Two-electron density-matrix bounds for triplet FCB, (8e, 7o)

The model geometry, chosen for the triplet, is linear, with these bond lengths in Å: B–C 1.35; C–F 1.27. H is the Coulomb Hamiltonian of 8 electrons in the 7 natural orbitals of a ³B₁ CASSCF/def2-SVP solution, with 6 inner orbitals (6 a₁) kept full. This finite model is defined by its integrals in double precision, and its lower bounds say nothing about the continuum.

Orbitals (C2v labels; main atomic weights):
1 (b₂), 2 (b₁): F 2pπ
3 (b₂): π(B–C); C 2p 56%, B 2p 42%
4 (a₁): σ on B; B 2s 53%, B 2p 47%
5 (b₁): π(B–C); C 2p 51%, B 2p 44%
6 (b₂): π*(B–C); B 2p 58%, C 2p 40%
7 (b₁): π*(B–C); B 2p 55%, C 2p 41%

The determinant Φ with occupations |2221100⟩ and unpaired spins up lies at −161.6515 hartree. E is H's lowest triplet eigenvalue, in millihartree (mEh) from there, and −E will be called the correlation energy. How closely does each positivity condition bound E, and what does it forbid?

Energy bounds are rounded outwards (lower ones down, upper ones up). The gaps and percentages that follow come from the printed numbers, and are rounded down where marked ≥.

⟨H⟩ is linear in the one- and two-electron density matrices (the moments), so its minimum under conditions that every state obeys is a lower bound, here certified in interval arithmetic. The minimizing moments are called the optimum. With annihilators a, occupations n = a†a and their total N, ⟨B†B⟩ ≥ 0 for any linear combination B of monomials aa (D), a†a† (Q) or a†a (G). For aaa (T1) or a†aa (T2), the three-electron terms cancel in ⟨B†B + BB†⟩ ≥ 0. With S_z = S = 1, the sum rules are ⟨X(N↑ − 5)⟩ = ⟨X(N↓ − 3)⟩ = ⟨XS₊⟩ = 0 for X = 1 or a†a. They fix 10 ↑↑, 15 ↑↓ and 3 ↓↓ electron pairs, and 1, 8 and 6 hole pairs. The 585 distinct moments fill blocks of these sizes.
operators | A₁ | A₂ | B₁ | B₂
D, Q, ΔS_z = 0 | 19 | 18 | 6 | 6
D, Q, ΔS_z = ±1 | 6 | 9 | 3 | 3
G, ΔS_z = 0 | 38 | 36 | 12 | 12
G, ΔS_z = ±1 | 19 | 18 | 6 | 6
T1, ΔS_z = ±1/2 | 24 | 27 | 48 | 48
T1, ΔS_z = ±3/2 | 6 | 9 | 10 | 10
T2, ΔS_z = ±1/2 | 79 | 81 | 165 | 165
T2, ΔS_z = ±3/2 | 24 | 27 | 48 | 48

H couples Φ by V = 125 mEh to a function with occupations |2201120⟩ that lies Δ = 680 above it, so those two alone reach about Δ/2 − √(V² + Δ²/4) = −22. Full CI (147 ³B₁ functions) gives a state Ψ with the leading weights |2221100⟩ 0.943, |2201120⟩ 0.022, |2211011⟩ 0.018, |2211110⟩ 0.014, |1121111⟩ 0.00052, |2021201⟩ 0.00052 and occupations 1.999, 1.997, 1.922, 1.000, 0.983, 0.078, 0.021. Another triplet lies only about 2.1 mEh higher, so an optimum may resemble a mixture of states more than Ψ. Ψ proves E ≤ −45.9014 and is numerically exact, so a lower bound's gap to that is its own slack. Among cheaper upper bounds, CISD (62 functions) gives −45.43, CISDT (123 functions) gives −45.796 and CISDTQ (146 functions) gives −45.9014, with excitations counted by orbital occupations.

In the ladder, Pauli caps each spin orbital at one electron. An eigenvalue is the least value of a condition's mean square over B with coefficients of norm 1, and the last column has those below −10⁻⁵ of the next two conditions, at each optimum.
conditions | E ≥ | gap | gap over −E | seconds | eigenvalues
D | −4799 | 4753.0986 | 10355% | 0.2 | Q −3.0, G −13
D+Pauli | −3802 | 3756.0986 | 8183% | 0.3 | Q −1.0, G −4.8
DQ | −160.7 | 114.7986 | 250% | 0.3 | G −0.44, T1 −0.21
DG | −58.88 | 12.9786 | 28% | 0.5 | Q −0.014, T1 −0.013
DQG | −49.38 | 3.4786 | 7.6% | 0.6 | T1 −0.0049, T2 −0.0094
DQG+T1 | −47.371 | 1.4696 | 3.2% | 1.1 | T2 −0.0023
DQG+T2 | −46.0607 | 0.1593 | 0.35% | 5.4 | T1 −0.00058
DQG+T1+T2 | −45.9870 | 0.0856 | 0.19% | 6.0 | –

D alone lets orbital 4 [σ on B] hold 4.00 electrons, and Pauli closes 21% of the D gap.

The D+Pauli optimum violates Q, for example on orbital 4 [σ on B]. For B = a†₄↑a†₄↓, B†B = (1−n₄↑)(1−n₄↓) = 1 − n₄↑ − n₄↓ + n₄↑n₄↓ has the rounded mean 0.000 in Ψ, but −1.000 in that optimum. In all, Q closes 97% of the D+Pauli gap. Imposing this inequality alone gives E ≥ −3726, or 2.1% of the gain from Q.

The DQ optimum violates G, for example on orbitals 3 [π(B–C)], 4 [σ on B] and 6 [π*(B–C)]. Take B₁ = a†₆↑a₄↓ and B₂ = a†₃↑a₄↓.
rounded mean of | Ψ | DQ
B₁†B₁ = n₄↓(1−n₆↑) = n₄↓ − n₄↓n₆↑ | 0.000 | 0.032
B₂†B₂ = (1−n₃↑)n₄↓ = n₄↓ − n₃↑n₄↓ | 0.000 | −0.012
B₁†B₂ = −n₄↓a†₃↑a₆↑ | 0.000 | 0.104
The last column's −0.012 for B₂ is already impossible, and the cross term makes it worse. For B = B₁ − B₂, ⟨B†B⟩ = 0.032 − 0.012 − 2×0.104 = −0.188, against 0.000 in Ψ. In all, G closes 97% of the DQ gap. Imposing this 2×2 block alone gives E ≥ −160.2, or 0.4% of the gain from G. All of G on these 3 orbitals gives E ≥ −153.5, or 6.5% of that gain.

The DG optimum violates Q, for example on orbitals 3 [π(B–C)] and 6 [π*(B–C)]. For B = a†₃↑a†₆↑, B†B = (1−n₃↑)(1−n₆↑) = 1 − n₃↑ − n₆↑ + n₃↑n₆↑ has the rounded mean 0.000 in Ψ, but −0.004 in that optimum. In all, Q closes 73% of the DG gap. Imposing this inequality alone gives E ≥ −58.65, or 2.4% of the gain from Q. All of Q on these 2 orbitals gives E ≥ −58.65, or 2.4% of that gain.

The DQG optimum violates T1, for example on orbitals 1 [F 2pπ], 3 [π(B–C)] and 6 [π*(B–C)]. For B = a₆↓a₃↓a₁↓ (braces are anticommutators), {B†, B} = n₁↓n₃↓n₆↓ + (1−n₁↓)(1−n₃↓)(1−n₆↓) = 1 − n₁↓ − n₃↓ − n₆↓ + n₁↓n₃↓ + n₁↓n₆↓ + n₃↓n₆↓ has the rounded mean 0.0000 in Ψ, but −0.0015 in that optimum. In all, T1 closes 58% of the DQG gap. Imposing this inequality alone gives E ≥ −49.30, or 4.0% of the gain from T1. All of T1 on these 3 orbitals gives E ≥ −49.26, or 6.0% of that gain.

The DQG optimum violates T2, for example on orbitals 3, 5 [π(B–C)] and 6, 7 [π*(B–C)]. Take B₁ = a†₅↑a₆↓a₆↑ and B₂ = a†₇↑a₆↓a₃↑.
rounded mean of | Ψ | DQG
{B₁†, B₁} = (1−n₅↑)n₆↑n₆↓ + n₅↑(1−n₆↑)(1−n₆↓) = n₅↑ − n₅↑n₆↑ − n₅↑n₆↓ + n₆↑n₆↓ | 0.9444 | 0.9468
{B₂†, B₂} = n₃↑n₆↓(1−n₇↑) + (1−n₃↑)(1−n₆↓)n₇↑ | 0.0097 | 0.0055
{B₁†, B₂} = −[n₆↓ + (1−n₆↓)]a†₆↑a†₇↑a₅↑a₃↑ = −a†₆↑a†₇↑a₅↑a₃↑ | 0.0823 | 0.0831
In the last column the cross term's size exceeds the Cauchy–Schwarz limit √(0.9468×0.0055) = 0.0722. For B = B₁ − 9B₂, ⟨B†B + BB†⟩ = 0.9468 + 81×0.0055 − 18×0.0831 = −0.1035, against 0.2487 in Ψ. In all, T2 closes 95% of the DQG gap. Imposing this 2×2 block alone gives E ≥ −49.36, or 0.6% of the gain from T2. All of T2 on these 4 orbitals gives E ≥ −47.696, or 51% of that gain.

The DQG+T1 optimum violates T2, for example on orbitals 4 [σ on B] and 7 [π*(B–C)]. For B = a†₇↑a₄↓a₄↑, {B†, B} = n₄↑n₄↓(1−n₇↑) + (1−n₄↑)(1−n₄↓)n₇↑ = n₇↑ + n₄↑n₄↓ − n₄↑n₇↑ − n₄↓n₇↑ has the rounded mean 0.00000 in Ψ, but −0.00011 in that optimum. In all, T2 closes 94% of the DQG+T1 gap. Imposing this inequality alone gains next to nothing. All of T2 on these 2 orbitals gains next to nothing.

The optima's moments, here and above, are uncertified. In this selection, n with no arrow counts both spins, and S is an orbital's spin.
rounded mean of | Ψ | DQG+T1+T2 | DQG+T1 | DQG | DQ
n₁ | 1.999 | 1.998 | 1.997 | 1.993 | 1.893
n₂ | 1.997 | 1.996 | 1.996 | 1.995 | 1.926
n₃ | 1.922 | 1.897 | 1.788 | 1.576 | 1.388
n₄ | 1.000 | 1.000 | 1.000 | 1.000 | 1.000
n₅ | 0.983 | 1.007 | 1.112 | 1.325 | 1.341
n₆ | 0.078 | 0.077 | 0.074 | 0.064 | 0.260
n₇ | 0.021 | 0.023 | 0.032 | 0.046 | 0.191
a†₆↑a†₆↓a₃↓a₃↑ | −0.145 | −0.141 | −0.129 | −0.104 | −0.176
a†₇↑a†₇↓a₂↓a₂↑ | −0.020 | −0.020 | −0.022 | −0.023 | −0.037
a†₇↑a†₇↓a₃↓a₃↑ | −0.016 | −0.016 | −0.016 | −0.014 | 0.001
S₄·S₅ | 0.239 | 0.232 | 0.204 | 0.148 | 0.055
S₃·S₆ | −0.009 | −0.009 | −0.008 | −0.003 | 0.026

So −45.9870 ≤ E ≤ −45.9014. CISD provably holds at least 45.43/49.38 ≥ 92.0% of the correlation energy by DQG, and 45.43/45.9870 ≥ 98.7% by DQG+T1+T2.